N-representability conditions along a potential curve: starting from two C–O σ bonds of the molecule COC(O)=[SiH2]

We compare three geometries.
A. The molecule C₂H₆O₂Si (SMILES COC(O)=[SiH2], with its heavy atoms numbered from the left). Bond lengths in Å: C1–O2 1.42; O2–C3 1.38.
B. The molecule C₂H₆O₂Si, with its O2–C3 bond stretched from 1.38 to 1.85 Å. Bond lengths in Å: C1–O2 1.42.
C. The molecule C₂H₆O₂Si, with its O2–C3 bond stretched from 1.38 to 2.55 Å. Bond lengths in Å: C1–O2 1.42.

We keep 4 electrons in 4 localized RHF/6-31G orbitals, and freeze the other 44. Filled in the mean field: 1 = σ(C1–O2), 2 = σ(O2–C3). Empty: 3 = σ*(O2–C3), 4 = σ*(C1–O2).

H = Σ h_pq E_pq + ½ Σ (pq|rs)(E_pq E_rs − δ_qr E_ps), where E_pq = a_p†a_q + b_p†b_q, and a and b annihilate up and down electrons. Our bounds are for this finite model, defined by these rounded integrals, with h_pq = h_qp, (pq|rs) = (qp|rs) = (rs|pq) and all others zero. Repulsion integrals under 15 were replaced by their mean field. All energies are in millihartree. H leaves out the nuclear repulsion and the frozen electrons' energy, which change with the geometry, so only the gaps can be compared between geometries. Each integral is given at A/B/C.
h11 = −2824/−2698/−2574, h22 = −2897/−2202/−1801, h33 = −1623/−1538/−1249, h44 = −1584/−1508/−1444, h12 = −296/−191/−119, h13 = −45/−29/20, h14 = 374/334/306, h23 = −351/−388/−421, h24 = 36/29/39, h34 = 75/65/41
(11|11) = 794/794/785, (11|22) = 550/505/471, (11|33) = 492/428/338, (11|44) = 673/679/680, (22|22) = 814/618/501, (22|33) = 710/560/426, (22|44) = 467/438/419, (33|33) = 688/586/495, (33|44) = 423/378/308, (44|44) = 651/651/650
(12|12) = 34/35/33, (13|13) = 23/22/17, (14|14) = 175/179/183, (23|23) = 184/180/164, (24|24) = 22/18/16, (34|34) = 17/0/0
(11|12) = 38/26/25, (11|13) = 0/0/−20, (11|14) = −104/−102/−93, (11|23) = 142/165/174, (11|24) = −27/−24/−19, (22|12) = 40/40/24, (22|13) = 31/22/0, (22|14) = −145/−125/−115, (22|23) = 88/82/94, (33|12) = 21/20/0, (33|13) = 23/19/0, (33|14) = −128/−104/−73, (33|23) = 28/0/−41, (44|12) = 16/0/17, (44|13) = 0/0/−18, (44|14) = −23/−30/−35, (44|23) = 117/137/148, (44|24) = −22/−20/−15, (44|34) = 16/15/0
(12|13) = 21/24/20, (12|14) = −19/−19/0, (12|23) = 17/16/0, (12|24) = −20/−17/−18, (12|34) = −17/−16/0, (13|34) = −16/−15/0, (14|23) = −70/−72/−70, (24|34) = 16/0/0

We want one set of conditions that bounds the energy E of the lowest singlet well at all three geometries. Which are needed where? The variational 2-RDM (two-electron reduced density matrix) lower bound, or bootstrap, is a semidefinite program. Its unknowns are the one- and two-body moments (expectation values), and it minimizes ⟨H⟩ under conditions that the true state meets. The moments that it finds, the minimizer, need not be those of any state. They can be taken real, and averaged over spin rotations. We start with the sum rules ⟨N⟩ = 4, ⟨E_pq N⟩ = 4⟨E_pq⟩ and ⟨S²⟩ = 0, and with ⟨O†O⟩ ≥ 0 for every O that removes two electrons (the P condition), adds two (Q) or moves one (G). At each step we try further conditions, going on to larger ones, up to a limit, if none gains much. We shortlist them by their results, and from that list keep the cheapest that lowers the largest gap at least two thirds as much as the best.

For orbital 1, say, α1 = a1†a1, β1 = b1†b1, α1′ = 1 − α1, n1 = E11, m1 = 2 − n1, and S1 is its spin. Numbers are computed in floating point unless they are called proved. Proved bounds are rounded outwards. Unproved energies and gains can be off by 1 in their last digit, as we round them so that they add up. Working uses the printed numbers, an expectation value given without working uses the unrounded moments, and a 0 may be a small number rounded.

The upper bounds come from trial states. Their main configurations are given as the number of electrons in each orbital, with their weights rounded down.
At A, the lowest singlet eigenvector is at −7739.102, with 2200 98.3%, 0202 0.70%, 2020 0.65%, 1111 0.23%.
At B, the lowest singlet eigenvector is at −6493.391, with 2200 95.9%, 2020 2.8%, 0202 0.71%, 1111 0.35%, 2110 0.08%, 1120 0.04%.
At C, the lowest singlet eigenvector is at −5718.269, with 2200 89.5%, 2020 7.4%, 2110 1.6%, 0202 0.69%, 1111 0.32%, 1120 0.12%.

Step 1. P, Q and G leave gaps of 0.631, 1.157 and 1.284.

We look at A. We show a few of the moments, rounded, in units of 10⁻⁴. We mostly pick ones that differ a lot from the trial state's, or that a test below depends on.
moment | meaning | trial state | minimizer
m1m2 | holes in σ(C1–O2) times holes in σ(O2–C3) | 30 | 41
m1n3 | holes in σ(C1–O2) times electrons in σ*(O2–C3) | 32 | 42
m1n4 | holes in σ(C1–O2) times electrons in σ*(C1–O2) | 314 | 326
n3n4 | electrons in σ*(O2–C3) times electrons in σ*(C1–O2) | 27 | 39
E21² | a pair from σ(C1–O2) to σ(O2–C3) | 28 | 61
E31² | a pair from σ(C1–O2) to σ*(O2–C3) | −172 | −367
E41E32 | electrons from σ(C1–O2) to σ*(C1–O2) and from σ(O2–C3) to σ*(O2–C3) | 977 | 1012
Against the trial state, the minimizer changes the terms of H that move no electrons by +0.77. Among the others, it saves most on moving two electrons from σ(C1–O2) and σ(O2–C3) to σ*(O2–C3) and σ*(C1–O2) (−0.48), then a pair from σ(C1–O2) to σ*(O2–C3) (−0.45), then a pair from σ(O2–C3) to σ*(C1–O2) (−0.43).

To find the numbered tests, we scan thousands of simple inequalities at the minimizer, and pick a few that it breaks, favouring short ones with a large estimated gain.

Erdahl's T1 condition is ⟨O†O + OO†⟩ ≥ 0 for any sum O of products of three annihilators. The three-body terms cancel.
(1) This tests the amplitude for moving a pair from σ(C1–O2) to σ(O2–C3) with the T1 operators u = a1b1a4 and v = a2b2a4, writing (u,v) for ⟨u†v + vu†⟩.
(u,u) = ⟨α1β1α4 + α1′β1′α4′⟩ = ⟨α4 + α1′β1′ − α1′α4 − β1′α4⟩ = 88 + 76 − 87 − 76 = 1
(v,v) = ⟨α2β2α4 + α2′β2′α4′⟩ = ⟨α4 + α2′β2′ − α2′α4 − β2′α4⟩ = 88 + 70 − 11 − 11 = 136
(u,v) = ⟨a2†b2†b1a1⟩ = 30
For O = 7u − v, (O,O) = 49(1) + 136 − 14(30) = −235, which is impossible. The trial state gives 13.

We look at B.
moment | meaning | trial state | minimizer
m1m2 | holes in σ(C1–O2) times holes in σ(O2–C3) | 52 | 73
m1n4 | holes in σ(C1–O2) times electrons in σ*(C1–O2) | 334 | 358
n3n4 | electrons in σ*(O2–C3) times electrons in σ*(C1–O2) | 48 | 71
E21² | a pair from σ(C1–O2) to σ(O2–C3) | 52 | 112
E41E32 | electrons from σ(C1–O2) to σ*(C1–O2) and from σ(O2–C3) to σ*(O2–C3) | 1185 | 1283
Against the trial state, the minimizer changes the terms of H that move no electrons by +1.79. Among the others, it saves most on moving two electrons from σ(C1–O2) and σ(O2–C3) to σ*(O2–C3) and σ*(C1–O2) (−1.41), then a pair from σ(C1–O2) to σ*(O2–C3) (−0.50), then a pair from σ(C1–O2) to σ*(C1–O2) (−0.44).

(2) This tests the amplitude for moving a pair from σ(C1–O2) to σ(O2–C3) with the T1 operators u = a1b1a4, v = a1b2a4 and w = a2b2a4.
(u,u) = ⟨α1β1α4 + α1′β1′α4′⟩ = ⟨α4 + α1′β1′ − α1′α4 − β1′α4⟩ = 100 + 81 − 99 − 80 = 2
(v,v) = ⟨α1β2α4 + α1′β2′α4′⟩ = ⟨α4 + α1′β2′ − α1′α4 − β2′α4⟩ = 100 + 20 − 99 − 20 = 1
(w,w) = ⟨α2β2α4 + α2′β2′α4′⟩ = ⟨α4 + α2′β2′ − α2′α4 − β2′α4⟩ = 100 + 295 − 18 − 20 = 357
(u,v) = ⟨−b2†b1α1′ + b2†b1α4⟩ = −6 + 4 = −2
(u,w) = ⟨a2†b2†b1a1⟩ = 56
(v,w) = ⟨−a2†a1β2′ + a2†a1α4⟩ = −21 + 3 = −18
For O = 8u − 2v − w, (O,O) = 64(2) + 4(1) + 357 − 32(−2) − 16(56) + 4(−18) = −415, which is impossible. The trial state gives 62.

We look at C.
moment | meaning | trial state | minimizer
m2n4 | holes in σ(O2–C3) times electrons in σ*(C1–O2) | 73 | 118
n3n4 | electrons in σ*(O2–C3) times electrons in σ*(C1–O2) | 67 | 112
S1·S2 | spin correlation of σ(C1–O2) and σ(O2–C3) | −9 | 1
E31E12 | electrons from σ(C1–O2) to σ*(O2–C3) and from σ(O2–C3) to σ(C1–O2) | −16 | −53
E31E42 | electrons from σ(C1–O2) to σ*(O2–C3) and from σ(O2–C3) to σ*(C1–O2) | −572 | −761
Against the trial state, the minimizer changes the terms of H that move no electrons by +2.02. Among the others, it saves most on moving two electrons from σ(C1–O2) and σ(O2–C3) to σ*(O2–C3) and σ*(C1–O2) (−2.55).

(3) This tests the amplitude for moving an electron from σ(O2–C3) to σ*(O2–C3) with the T1 operators u = a1b2a4, v = b1a3a4 and w = a2b2a4.
(u,u) = ⟨α1β2α4 + α1′β2′α4′⟩ = ⟨α4 + α1′β2′ − α1′α4 − β2′α4⟩ = 105 + 30 − 103 − 26 = 6
(v,v) = ⟨β1α3α4 + β1′α3′α4′⟩ = ⟨β1′ − β1′α3 − β1′α4 + α3α4⟩ = 113 − 31 − 83 + 31 = 30
(w,w) = ⟨α2β2α4 + α2′β2′α4′⟩ = ⟨α4 + α2′β2′ − α2′α4 − β2′α4⟩ = 105 + 761 − 33 − 26 = 807
(u,v) = ⟨−a3†b1†b2a1⟩ = 19
(u,w) = ⟨−a2†a1β2′ + a2†a1α4⟩ = −63 + (−2) = −65
(v,w) = ⟨−a3†b1†b2a2⟩ = −48
For O = 14u − 6v + w, (O,O) = 196(6) + 36(30) + 807 − 168(19) + 28(−65) − 12(−48) = −1373, which is impossible. The trial state gives 805.

T2 is like T1, but for products of a creator followed by two annihilators. Braces limit O to some orbitals. Three sets in braces give the orbitals for each of O's three factors. Doublet or quartet limits O to that spin.
A condition's cost is its number of Lagrange multipliers: one for an equation or inequality, and r(r + 1)/2 for each spin block with r rows, which makes 424 for P, Q and G. Its gain is the rise in the bound when we add it and solve again.
To search for good orbitals for a type of condition, we estimate the gains of many choices at one geometry, solve with up to three of the most promising, and list the best at that geometry. Other candidates may just take the orbitals of a numbered test. In all we solve with 11 conditions, and list 8.
condition | cost | gain at A | gain at B | gain at C | largest gap
quartet T2 on {1,2} | 3 | 0.000 | 0.000 | 0.000 | 1.284
(3) with any coefficients | 6 | 0.000 | 0.058 | 0.085 | 1.199
quartet T1 | 10 | 0.000 | 0.000 | 0.000 | 1.284
T1 on {4}{1,2}{1,2} | 11 | 0.208 | 0.263 | 0.101 | 1.183
(2) for every choice of orbitals | 24 | 0.287 | 0.248 | 0.048 | 1.236
T2 on {1,4}†{3}{2,3} | 24 | 0.036 | 0.064 | 0.145 | 1.139
T1 on {3}{1,4}{2,3} | 24 | 0.198 | 0.204 | 0.336 | 0.953
(3) for every choice of orbitals | 24 | 0.000 | 0.048 | 0.064 | 1.220
We keep T1 on {3}{1,4}{2,3}, and the gaps become 0.433, 0.953 and 0.948.

Step 2. The largest gap is at B. The unit is now 10⁻⁵.
moment | meaning | trial state | minimizer
m2 | holes in σ(O2–C3) | 6203 | 6355
n3 | electrons in σ*(O2–C3) | 6231 | 6378
m1n4 | holes in σ(C1–O2) times electrons in σ*(C1–O2) | 3336 | 3446
E21² | a pair from σ(C1–O2) to σ(O2–C3) | 516 | 930
E41E32 | electrons from σ(C1–O2) to σ*(C1–O2) and from σ(O2–C3) to σ*(O2–C3) | 11849 | 12719

(4) This tests the amplitude for moving a pair from σ(C1–O2) to σ(O2–C3) with the T1 operators u = a1b1a4, v = b1a2a3 and w = a2b2a4.
(u,u) = ⟨α1β1α4 + α1′β1′α4′⟩ = ⟨α4 + α1′β1′ − α1′α4 − β1′α4⟩ = 970 + 773 − 955 − 768 = 20
(v,v) = ⟨β1α2α3 + β1′α2′α3′⟩ = ⟨α3 + β1′α2′ − β1′α3 − α2′α3⟩ = 3189 + 178 − 183 − 3163 = 21
(w,w) = ⟨α2β2α4 + α2′β2′α4′⟩ = ⟨α4 + α2′β2′ − α2′α4 − β2′α4⟩ = 970 + 2931 − 156 − 170 = 3575
(u,v) = ⟨−a1†a4†a3a2⟩ = 8
(u,w) = ⟨a2†b2†b1a1⟩ = 465
(v,w) = ⟨−a4†b2†b1a3⟩ = −85
For O = 10u − 4v − w, (O,O) = 100(20) + 16(21) + 3575 − 80(8) − 20(465) + 8(−85) = −4709, which is impossible. The trial state gives 475.

We solve with 12 conditions, and list 6.
condition | cost | gain at A | gain at B | gain at C | largest gap
quartet T2 on {1,2} | 3 | 0.000 | 0.000 | 0.000 | 0.953
T1 on {1,2} | 3 | 0.000 | 0.000 | 0.000 | 0.953
(4) with any coefficients | 6 | 0.102 | 0.245 | 0.105 | 0.843
quartet T1 | 10 | 0.000 | 0.000 | 0.000 | 0.953
T2 on {2,3,4}†{2}{3} | 27 | 0.003 | 0.004 | 0.000 | 0.949
T1 on {1}{1,4}{1,2,3} | 31 | 0.046 | 0.073 | 0.119 | 0.880
We keep (4) with any coefficients, and the gaps become 0.331, 0.708 and 0.843.

Step 3. The largest gap is at C.
moment | meaning | trial state | minimizer
m1n4 | holes in σ(C1–O2) times electrons in σ*(C1–O2) | 3434 | 3592
S1·S2 | spin correlation of σ(C1–O2) and σ(O2–C3) | −85 | −16
S2·S4 | spin correlation of σ(O2–C3) and σ*(C1–O2) | −10 | −86
E21² | a pair from σ(C1–O2) to σ(O2–C3) | 616 | 995
E31E42 | electrons from σ(C1–O2) to σ*(O2–C3) and from σ(O2–C3) to σ*(C1–O2) | −5723 | −7702

(5) This tests the amplitude for moving a pair from σ(C1–O2) to σ(O2–C3) with the T1 operators u = a1b1a4, v = a1b1a3 and w = a2b2a4.
(u,u) = ⟨α1β1α4 + α1′β1′α4′⟩ = ⟨α4 + α1′β1′ − α1′α4 − β1′α4⟩ = 1031 + 805 − 994 − 802 = 40
(v,v) = ⟨α1β1α3 + α1′β1′α3′⟩ = ⟨α3 + α1′β1′ − α1′α3 − β1′α3⟩ = 8720 + 805 − 313 − 224 = 8988
(w,w) = ⟨α2β2α4 + α2′β2′α4′⟩ = ⟨α4 + α2′β2′ − α2′α4 − β2′α4⟩ = 1031 + 7600 − 247 − 190 = 8194
(u,v) = ⟨a4†a3 − a4†a3α1′ − a4†a3β1′⟩ = −401 − 47 − (−6) = −442
(u,w) = ⟨a2†b2†b1a1⟩ = 498
(v,w) = 0
For O = 20u + v − w, (O,O) = 400(40) + 8988 + 8194 + 40(−442) − 40(498) − 2(0) = −4418, which is impossible. The trial state gives 3499. Mixing in 4418/7917 ≈ 56% of the trial state would repair it, so alone it can close at most that much of the gap.

We solve with 27 conditions, and list 11. From a long list like this one we also drop some at random, but never the best of all at that geometry.
condition | cost | gain at A | gain at B | gain at C | largest gap
(5) alone | 1 | 0.000 | 0.000 | 0.033 | 0.810
T1 on {1,2} | 3 | 0.000 | 0.000 | 0.000 | 0.843
quartet T2 on {1,2} | 3 | 0.000 | 0.000 | 0.000 | 0.843
(5) with any coefficients | 6 | 0.000 | 0.000 | 0.039 | 0.804
quartet T1 | 10 | 0.000 | 0.000 | 0.000 | 0.843
T1 on {1}{1,4}{1,2,3} | 31 | 0.053 | 0.034 | 0.056 | 0.787
T1 on {1,2,4} | 37 | 0.045 | 0.039 | 0.061 | 0.782
T2 on {1,2,3,4}†{1}{4} | 46 | 0.003 | 0.000 | 0.015 | 0.828
T1 on {1}{2,3,4}{1,2,3,4} | 84 | 0.133 | 0.143 | 0.170 | 0.673
quartet T2 on {1,2,3,4}†{2,3}{1,3,4} | 210 | 0.234 | 0.464 | 0.453 | 0.390
all of T1 | 220 | 0.236 | 0.477 | 0.488 | 0.355
We keep quartet T2 on {1,2,3,4}†{2,3}{1,3,4}, and the gaps become 0.097, 0.244 and 0.390.

Step 4. The largest gap is at C. The unit is now 10⁻⁴.
moment | meaning | trial state | minimizer
m1m2 | holes in σ(C1–O2) times holes in σ(O2–C3) | 77 | 56
m2n4 | holes in σ(O2–C3) times electrons in σ*(C1–O2) | 73 | 52
n3n4 | electrons in σ*(O2–C3) times electrons in σ*(C1–O2) | 67 | 46
E32 | an electron from σ(O2–C3) to σ*(O2–C3) | −1217 | −1218
E41E32 | electrons from σ(C1–O2) to σ*(C1–O2) and from σ(O2–C3) to σ*(O2–C3) | 1083 | 1182

T2′ extends T2 by letting each of its two squares add its own single annihilators, on any of the same orbitals, to O. We can ask that a few orbitals have a positive reduced density matrix, with only the electron numbers and spins that the other orbitals can complete. Its higher moments are new unknowns, shared with any other condition on those orbitals.
We solve with 15 conditions, and list 8.
condition | cost | gain at A | gain at B | gain at C | largest gap
quartet T1 | 10 | 0.000 | 0.000 | 0.000 | 0.390
T1 on {1,2,3} | 37 | 0.000 | 0.000 | 0.000 | 0.390
quartet T2 on {1,2,3} | 45 | 0.000 | 0.000 | 0.000 | 0.390
density matrix of {1,3,4} | 78 | 0.002 | 0.004 | 0.029 | 0.361
quartet T2 on {1,2,4}†{1,3,4}{2,3,4} | 171 | 0.001 | 0.006 | 0.019 | 0.371
all of T1 | 220 | 0.002 | 0.013 | 0.035 | 0.355
density matrices of all triples | 312 | 0.002 | 0.013 | 0.093 | 0.297
T2′ on {1,2,3,4}†{2,3,4}{2,3,4} | 1068 | 0.054 | 0.132 | 0.242 | 0.148
We keep T2′ on {1,2,3,4}†{2,3,4}{2,3,4}, and the gaps become 0.043, 0.112 and 0.148.

The non-parallelity error, the largest gap less the smallest, has gone from 0.653 to 0.105. For comparison, P, Q and G would leave 0.095, 0.231 and 0.355 with all of T1 at a cost of 220, or 0.000, 0.000 and 0.004 with all of T2′ at a cost of 2928.

For the conditions that we kept, the Lagrange multipliers write H as a constant plus terms with nonnegative expectation values (a sum-of-squares certificate, too long to print). Rounding them and the trial states, checking in exact arithmetic and rounding the result outwards proves −7739.145 ≤ E(A) ≤ −7739.101, −6493.503 ≤ E(B) ≤ −6493.390 and −5718.417 ≤ E(C) ≤ −5718.268.
Evaluating the certificate in the trial state shows where the remaining gap at C is, rounded so as to add up: 0.009 in P, 0.003 in Q, 0.093 in G and 0.043 in T2′ on {1,2,3,4}†{2,3,4}{2,3,4}. The other conditions have under 0.001 each.